A sum of squares for an Ising–XXZ model on two triangles that share a side

Each site has a spin ½ with Pauli matrices X, Y, Z, and a string is a product of these. Enclose the lowest eigenvalue E₀ of
  (a) H = 2Z₁Z₂ + 2Z₁Z₃ + 2Z₂Z₃ + 2Z₂Z₄ + 2Z₃Z₄ + 3X₁X₃ + 3Y₁Y₃ + 3X₂X₄ + 3Y₂Y₄
  (b) H = −2Z₁Z₂ − 2Z₁Z₃ − 4Z₂Z₃ − 2Z₂Z₄ − 2Z₃Z₄ + 3X₁X₂ + 3Y₁Y₂ + 3X₃X₄ + 3Y₃Y₄

Bounds are rounded outwards (lower ones down, upper ones up). Percentages come from the rounded numbers as printed.

(a) Giving each term its own lowest eigenvalue, E₀ ≥ −22. The aim is to write the energy as a constant plus squares A†A, whose means cannot be negative. H is unchanged by the site permutation (1 4)(2 3). Average the ground state over the group that this generates, and write ≃ between operators that then have equal means. Then H ≃ 4Z₁Z₂ + 4Z₁Z₃ + 2Z₂Z₃ + 6X₁X₃ + 6Y₁Y₃. In A†A, two strings with real coefficients leave a cross term only if they commute, and a relative factor i reverses that. Take
  A₁ = 1 + 2Z₁Z₃ + 6Z₂Z₃ − 3iY₁Z₂X₃ + 3iY₂Z₃X₄
    A₁†A₁ = 59 + 4Z₁Z₃ + 12Z₂Z₃ + 24Z₁Z₂ + 36Y₁Y₃ + 36X₂X₄ + 18Y₁X₂Y₃X₄ ≃ 59 + 4Z₁Z₃ + 12Z₂Z₃ + 24Z₁Z₂ + 36Y₁Y₃ + 36X₁X₃ + 18Y₁X₂Y₃X₄
Let W = A₁†A₁, and compare it with the energy term by term:
operator | coefficient in W | in 6H
Z₁Z₂ | 24 | 24
Z₁Z₃ | 4 | 24
Z₂Z₃ | 12 | 12
X₁X₃ | 36 | 36
Y₁Y₃ | 36 | 36
Y₁X₂Y₃X₄ | 18 | 0
1 | 59 | 0
So 6H ≃ W − 59 + 20Z₁Z₃ − 18Y₁X₂Y₃X₄. As ⟨W⟩ ≥ 0 and no string's mean exceeds 1 in size, E₀ ≥ (−59 − 20 − 18)/6 = −97/6 ≥ −16.1667.

For an upper bound, start from the state with X₁X₃ = Y₁Y₃ = X₂X₄ = Y₂Y₄ = −1. With c = cos θ and s = sin θ, U = exp(iθG/2) has U†PU = cP + i·sPG if P anticommutes with G. Apply U for
  G = Y₁Z₂X₃, c₁ = 40/41, s₁ = 9/41
Only products of the fixed strings have nonzero means in the starting state, so ⟨Z₁Z₂⟩ = ⟨Z₃Z₄⟩ = −s₁ = −9/41, ⟨Z₁Z₃⟩ = ⟨Z₂Z₄⟩ = −1, ⟨Z₂Z₃⟩ = s₁ = 9/41, ⟨X₁X₃⟩ = ⟨Y₁Y₃⟩ = ⟨X₂X₄⟩ = ⟨Y₂Y₄⟩ = −c₁ = −40/41. This gives ⟨H⟩ = 2·(−9/41) + 2·(−1) + 2·(9/41) + 2·(−1) + 2·(−9/41) + 3·(−40/41) + 3·(−40/41) + 3·(−40/41) + 3·(−40/41) = −662/41 ≤ −16.1463.

Hence −16.1667 ≤ E₀ ≤ −16.1463, a gap of 0.13% of the trial energy's depth below the spectrum's mean (at 0). Numerically (uncertified) E₀ ≈ −16.1655, so the upper bound has 94% of the slack.

(b) Term by term, E₀ ≥ −24. Average as before. Then H ≃ −4Z₁Z₂ − 4Z₁Z₃ − 4Z₂Z₃ + 6X₁X₂ + 6Y₁Y₂. Take
  A₁ = 3X₃ + 4X₄ + 3iZ₂Y₃ + 2iZ₂Y₄ + 2iZ₃Y₄
    A₁†A₁ = 42 + 24X₃X₄ − 10Z₂Z₃ + 24Y₃Y₄ − 16Z₂Z₄ − 16Z₃Z₄ ≃ 42 + 24X₁X₂ − 10Z₂Z₃ + 24Y₁Y₂ − 16Z₁Z₃ − 16Z₁Z₂
Let W = A₁†A₁:
operator | in W | in 4H
Z₁Z₂ | −16 | −16
Z₁Z₃ | −16 | −16
Z₂Z₃ | −10 | −16
X₁X₂ | 24 | 24
Y₁Y₂ | 24 | 24
1 | 42 | 0
So 4H ≃ W − 42 − 6Z₂Z₃. Thus E₀ ≥ (−42 − 6)/4 = −12.

For an upper bound, take the uniform mixture with Z₁Z₂ = Z₂Z₃ = Z₃Z₄ = 1. Only products of the fixed strings have nonzero means, so ⟨Z₁Z₃⟩ = ⟨Z₂Z₄⟩ = 1, ⟨X₁X₂⟩ = ⟨Y₁Y₂⟩ = ⟨X₃X₄⟩ = ⟨Y₃Y₄⟩ = 0. This gives ⟨H⟩ = −2 − 2 − 4 − 2 − 2 = −12. The bounds meet, so E₀ = −12.